A vacancy with 18 nuclei, in a field

An electron spin 1/2 has H = 200 Sᶻ + Σ A S·I (model values, MHz) with 6 × ¹⁴N (I = 1, A = 15), 6 × ¹¹B (I = 3/2, A = 6) and 6 × ¹⁴N (I = 1, A = −5). Bound the lowest energy E at M = Sᶻ + Σ Iᶻ = −31/2, 1/2 and 31/2.

Bounds are rounded outwards (lower ones down, upper ones up), and the pieces' minima and the coefficients in Hψ/ψ are rounded down. Gains and percentages come from the printed bounds.

A star of bonds has no sign problem, so by Perron–Frobenius each group's total spin K is maximal in the lowest state, K = (6, 9, 6). Give each a piece A S·K + βSᶻ − μm, with m = Sᶻ + Kᶻ. These sum to H − μM if Σβ = 200 + 2μ, and then E ≥ μM + the sum of their minima. Their lower Breit–Rabi levels are −A/4 − μm − ½√(A²(K+½)² + 2Aβm + β²), or AK/2 ± β/2 − μm in the stretched states m = ±(K+½). With μ = 0, β = (142, 58, 0) gives E ≥ −118.968 − 57.467 − 15.000 = −191.435 at every M.

Barta's bound is E ≥ min Hψ/ψ for any ψ > 0, with the off-diagonal elements made negative. View a group as 2K qubits with n up, and take ψ = Π zⁿ. To the diagonal energy, flip-flops add −Σ|A|z(2K − n)/2 with the electron up, and −Σ|A|n/(2z) with it down.

M = −31/2. The basis state Sᶻ = −1/2, Kᶻ = (0, −9, −6) gives E ≤ −(200 − 6×9 + 5×6)/2 = −88. With μ = −7 the minima are:
  A = 15, β = 134, at m = −3/2: −3.75 − 10.5 − ½√(97.5² − 6030 + 134²) ≥ −87.449
  A = 6, β = 81, at m = −17/2: −1.5 − 59.5 − ½√(57² − 8262 + 81²) ≥ −80.673
  A = −5, β = −29, at m = −13/2 (stretched): −15 + 14.5 − 45.5 ≥ −46.000
So E ≥ −87.449 − 80.673 − 46.000 + 108.5 = −105.622. With z = (1.44, 0.31, 0.165), Hψ/ψ is at least:
  electron up, Σn = 5: −108.29 + 18.3n₁ + 3.93n₂ − 2.088n₃, least at (0, 0, 5): −118.73
  electron down, Σn = 6: −43 − 12.709n₁ − 12.678n₂ − 12.652n₃, least at (6, 0, 0): −119.254
So E ≥ −119.254 by Barta. Diagonalizing 49 states certifies [−104.1700, −104.1699], with ⟨Kᶻ⟩ ≈ (−0.75, −8.43, −5.92).

M = 1/2. The basis state Sᶻ = −1/2, Kᶻ = (6, 1, −6) gives E ≤ −(200 + 15×6 + 6×1 + 5×6)/2 = −163. With μ = −2.8 the minima are:
  A = 15, β = 59, at m = 11/2: −3.75 + 15.4 − ½√(97.5² + 9735 + 59²) ≥ −63.720
  A = 6, β = 154, at m = 1/2: −1.5 + 1.4 − ½√(57² + 924 + 154²) ≥ −83.600
  A = −5, β = −18.6, at m = −13/2 (stretched): −15 + 9.3 − 18.2 ≥ −23.900
So E ≥ −63.720 − 83.600 − 23.900 − 1.4 = −172.62. With z = (2.17, 2.29, 1), Hψ/ψ is at least:
  electron up, Σn = 21: −305.96 + 23.775n₁ + 9.87n₂, least at (0, 9, 12): −217.13
  electron down, Σn = 22: −43 − 10.957n₁ − 4.311n₂, least at (12, 10, 0): −217.594
So E ≥ −217.594 by Barta. Diagonalizing 313 states certifies [−169.592, −169.591], with ⟨Kᶻ⟩ ≈ (5.40, 1.50, −5.93).

M = 31/2. The basis state Sᶻ = −1/2, Kᶻ = (6, 9, 1) gives E ≤ −(200 + 15×6 + 6×9 − 5×1)/2 = −169.5. With μ = 2.5 the minima are:
  A = 15, β = 75, at m = 11/2: −3.75 − 13.75 − ½√(97.5² + 12375 + 75²) ≥ −100.426
  A = 6, β = 27, at m = 17/2: −1.5 − 21.25 − ½√(57² + 2754 + 27²) ≥ −63.775
  A = −5, β = 103, at m = 3/2: 1.25 − 3.75 − ½√(32.5² − 1545 + 103²) ≥ −52.800
So E ≥ −100.426 − 63.775 − 52.800 + 38.75 = −178.251. With z = (6.64, 18.1, 23.9), Hψ/ψ is at least:
  electron up, Σn = 36: −2249 + 57.3n₁ + 57.3n₂ + 57.25n₃, least at (12, 12, 12): −186.8
  electron down, Σn = 37: −43 − 8.63n₁ − 3.166n₂ + 2.395n₃, least at (12, 18, 7): −186.783
So E ≥ −186.8 by Barta. Diagonalizing 49 states certifies [−173.0461, −173.0460], with ⟨Kᶻ⟩ ≈ (5.96, 8.98, 1.05).

Each bound's distance from the upper end of E's enclosure, relative to that end's gain below the basis state. The last two bounds optimize a log ψ that is quadratic in the n's:
M | gain | pieces | Barta | quadratic, lower | quadratic, upper
−31/2 | 16.1699 | 9.0% | 93% | −104.203 (0.20%) | −104.1697 (<0.01%)
1/2 | 6.591 | 46% | 728% | −172.36 (42%) | −169.544 (0.71%)
31/2 | 3.546 | 147% | 388% | −174.59 (44%) | −173.0384 (0.21%)